The occupation of 35a in bromochlorofluoromethane from density matrices under an energy cap

Bromochlorofluoromethane, CHBrClF, has the SMILES FC(Cl)Br, whose order numbers its heavy atoms. The conformer taken has these (x, y, z) in Å: F1 (0.50, −1.29, 0.23), C2 (−0.09, −0.10, 0.06), Cl3 (0.40, 1.01, 1.32), Br4 (0.38, 0.60, −1.68), H on C2 (−1.18, −0.22, 0.08). Ĥ is the Coulomb Hamiltonian of 8 electrons (60 more are frozen) in 7 orbitals: 31a² 32a² 33a² 34a² of Hartree–Fock (RHF) in cc-pVDZ, and the span of their 3 most occupied MP2 natural virtuals. Its rounded integrals define a finite-basis problem, not the continuum one. Energies are in mEh, with totals counted from E(RHF) = −3169.759 Eh. The Fock levels are 31a −493 (86% on Cl3), 32a −467 (63% on Cl3), 33a −436 (94% on Br4), 34a −426 (83% on Br4), 35a 331, 36a 748 and 37a 752. Percentages are uncertified weights of orbitals on atoms and, below, of vectors in excitations i → a of the RHF determinant (only the largest are listed).

ψ is the lowest of 490 ¹A states (in C₁), and A is the occupation of 35a, the number of electrons in that orbital. Operators are projected on these states. Enclose ⟨A⟩ in ψ by semidefinite programs over the 665 elements of the one- and two-electron density matrices, given the electron number N, the spin S and an upper bound U on the energy. Bounds are rounded outwards. Widths are taken from the printed bounds; other table entries, intermediate steps and diagnostics use unrounded values.

The one-electron matrix of A has the rounded eigenvalues 0 (×6), 1. Filling the unrounded ones from either end with 4 pairs gives A₋ = 0 ≤ A ≤ A₊ = 2. Every state has ⟨O†O⟩ ≥ 0 for O ~ aa (D), a†a† (Q) and a†a (G), and ⟨O†O + OO†⟩ ≥ 0 for aaa (T1). For O ~ a†a that keep its spin and spatial symmetry, the eigenstate ψ also obeys 21 Brillouin equations ⟨[Ĥ, O]⟩ = 0 (B) and, being the lowest, stability, ⟨[O†, [Ĥ, O]]⟩ ≥ 0 (St). So ⟨A⟩ lies between the extremes of A over all density matrices that pass these tests and have ⟨Ĥ⟩ ≤ U; no gap is needed. With U = −29.78, from full CI, verified dual solutions give these intervals, whose widths are in units of 0.00877, the distance from RHF's 0 to the uncertified true 0.00877:
conditions | largest block | seconds | energy ≥ | ⟨A⟩ | width
D and occupations ≤ 2 | 28 | 0.36 | −2431 | [A₋, A₊] | 230
DQ | 28 | 0.67 | −102 | [A₋, 0.25] | 29
DQG | 49 | 1.4 | −32.2 | [0.002, 0.024] | 2.5
DQG + B | 49 | 1.4 | −32.2 | [0.002, 0.024] | 2.5
DQG + T1 | 112 | 3.7 | −30.15 | [0.0057, 0.0153] | 1.1
DQG + T1 + B | 112 | 4.2 | −30.15 | [0.0057, 0.0153] | 1.1

B removes under 3% of the DQG width. It cannot raise the energy bound, since the relaxed set is closed under orbital rotations. T1 takes the distance from that bound to U from 2.42 to 0.37, for which a square-root law predicts a width of 0.022×√(0.37/2.42) ≈ 0.0086; it is 0.0096. Keeping occupations between 0 and 2, DQG + B gives [0.001, 0.049] without D, [0.001, 0.037] without Q and [A₋, 0.25] without G.

On states of this N and S, with the squares O†O sorted by O's spin, the DQG certificates read, with rounded multipliers, A − 0.002 ⪰ 0.00104(U − Ĥ) + squares, whose mean in ψ includes 33% from triplet G, 24% from singlet D and 23% from singlet G; and 0.024 − A ⪰ 0.00382(U − Ĥ) + squares, whose mean in ψ includes 24% from singlet D, 23% from singlet G and 20% from triplet D. DQG's extreme one-electron density matrices (uncertified) differ most in:
element | of A | at the minimum | in ψ | at the maximum
35a | 1 | 0.003 | 0.009 | 0.024
32a–35a | 0 | 0.002 | 0.005 | 0.017
33a | 0 | 1.988 | 1.984 | 1.976
34a | 0 | 1.989 | 1.986 | 1.979
The minimum has |⟨[Ĥ, O]⟩| = 4.0 for the rotation of 32a into 35a, and a violated doublet T1 condition, led by a(34a) a(34a) a(37a). The maximum has |⟨[Ĥ, O]⟩| = 8.7 for the rotation of 32a into 35a, and a violated doublet T1 condition, led by a(34a) a(34a) a(37a).

Looser caps give these intervals, beside the extremes over genuine states under the same cap:
cap U | all ¹A states (uncertified) | DQG | DQG + B | DQG + B + St
none | – | [A₋, A₊] | [A₋, A₊] | [A₋, 1.75]
0 (RHF) | [0.00, 0.10] | [A₋, 0.11] | [A₋, 0.11] | [A₋, 0.11]
−29.5 (CISD) | [0.0056, 0.0129] | [0.002, 0.025] | [0.002, 0.025] | [0.002, 0.025]
−29.78 (full CI) | [0.0081, 0.0094] | [0.002, 0.024] | [0.002, 0.024] | [0.002, 0.024]

With no cap, B and St leave 88% of DQG's interval, and B alone 100%.